O(3) quantum rotors on the simple orthorhombic lattice

Each site of the infinite simple orthorhombic lattice has a unit vector n with 3 components, whose squared angular momentum L² has levels l(l + 1). A site has 2 a-axis bonds, 2 b-axis bonds and 2 c-axis bonds.
H = ½ Σ L_i² − 0.2 Σ_a-axis n_i·n_j − 0.4 Σ_b-axis n_i·n_j − 0.05 Σ_c-axis n_i·n_j.
Bound the ground-state energy per site, e.

Bounds are rounded outwards (lower ones down, upper ones up). Gaps come from the printed bounds.

Write the coupling as −0.65n·γn, where the matrix γ has 2/13 on a-axis bonds, 4/13 on b-axis bonds and 1/26 on c-axis bonds. Then −1 ≤ γ ≤ 1, and dropping L² gives e ≥ −0.65. Next give each bond the share |γ_ij| of its ends' kinetic energy. Its ground state is rotation invariant, and there it is |γ_ij| times the pendulum L² − 1.3 cos θ, with cos θ = n_i·n_j, which is tridiagonal on the zonal harmonics C_l, since cos θ C_l = ((l + 1)C_(l+1) + l C_(l−1))/(2l + 1). Its off-diagonal entries are negative, so putting any positive numbers in place of the C_l bounds it by the least ratio of a row's value to its C_l. Successive ratios C_l/C_(l−1) = 0.199, 0.0836, 0.0484, 1, 1, … give at least −0.2591. The shares add up to ½ per site, so e ≥ −0.130.

Completing a square gives L_i² ≥ div F_i − F_i² for any tangent field F_i. For a matrix B = b(γ), let F_i be the part of (Bn)_i tangent to the sphere, and s = n_i·(Bn)_i. Then L_i² ≥ 2(B_ii − s) + s² − (Bn)_i², and s² − 2s ≥ −1. What is left of H is a quadratic form in unit vectors, which its extreme eigenvalue bounds, so
e ≥ tr b − 1/2 − ½ max(b² + 1.3γ),
with the trace taken per site and the maximum over −1 ≤ γ ≤ 1. Closed walks, with steps u = 2/13, v = 4/13 and w = 1/26, give tr γ² = 2u² + 2v² + 2w² = 81/338 and tr γ⁴ = 6u⁴ + 24u²v² + 24u²w² + 6v⁴ + 24v²w² + 6w⁴ ≈ 0.115, while tr γ = tr γ³ = 0.
b = 1.229 − 0.529γ has tr b = 1.229 and b² + 1.3γ = 1.510441 − 0.000282γ + 0.279841γ² ≤ 1.7906, so e ≥ −0.167.
b = 1.231 − 0.568γ − 0.185γ² has tr b ≈ 1.18667 and b² + 1.3γ = 1.515361 − 0.098416γ − 0.132846γ² + 0.21016γ³ + 0.034225γ⁴ ≤ 1.5286, so e ≥ −0.078.
b = 1.208 − 0.538γ − 0.178γ² − 0.093γ³ has tr b ≈ 1.16534 and b² + 1.3γ = 1.459264 + 0.000192γ − 0.140604γ² − 0.03316γ³ + 0.131752γ⁴ + 0.033108γ⁵ + 0.008649γ⁶ ≤ 1.4593, so e ≥ −0.065.
The spherical model's b = √(1.332 − 1.3γ) has tr b ≥ 1.1136 by Gauss quadrature, so e ≥ −0.053.

From above, independent rotors with |ψ|² = exp(κ cos θ) have ⟨cos θ⟩ = m(κ) = coth κ − 1/κ and energy ¼κm − 0.65m². No κ that was tried goes below 0. Let h = 1.3γn. The Jastrow state |ψ|² = exp(½β Σ n·h) has, by parts, the energy (¼β − ½)⟨n·h⟩. Take β = 0.92. Given the neighbours, n·h has the mean |h|m(β|h|). As m(x)/x falls, |h| ≤ 1.3, and ⟨h²⟩ ≥ 0.405 by Griffiths' inequality, ⟨n·h⟩ ≥ (81/260)m(1.196) ≥ 0.1137, and e ≤ −0.030.

The table collects the lower bounds, by the degree of b. Gaps to −0.030 are relative to the best trial state's |e|, 0.030.
method | e ≥ | gap | seconds
single bonds | −0.130 | 333% | –
degree 1 | −0.167 | 457% | 0.004
degree 2 | −0.078 | 160% | 0.005
degree 3 | −0.065 | 117% | 0.006
degree 5 | −0.056 | 87% | 0.01
degree 8 | −0.053 | 77% | 0.03
square root | −0.053 | 77% | 0.1
So −0.053 ≤ e ≤ −0.030. Second-order perturbation theory gives −(0.04 + 0.16 + 0.0025)/6 ≈ −0.034, which isn't excluded. Spin waves give −0.65 + 1.097 ≈ 0.45, above a trial state.
The structure factor S(k) averages to n² = 1 over the zone. For k ≠ 0, reflection positivity caps each component's susceptibility at 1/ε, with ε = 1.3(1 − γ(k)), and its double commutator with H is 2/3. So S(k) ≤ ½√(6/ε), whose average is at most ½√6 × 1.04. That is 1.28, which doesn't prove long-range order.

With the coupling scaled, and the better lower bound's gap relative to the size of the upper bound:
factor | e ≥ (bonds) | e ≥ (square root) | e ≤ | state | gap
1/8 | −0.002203 | −0.000792 | −0.000526 | Jastrow | 51%
1/4 | −0.00876 | −0.00317 | −0.00209 | Jastrow | 52%
1/2 | −0.0345 | −0.0128 | −0.0082 | Jastrow | 56%
2 | −0.435 | −0.249 | −0.109 | product | 128%
4 | −1.253 | −0.906 | −0.714 | product | 27%
16 | −7.437 | −6.511 | −6.221 | product | 4.7%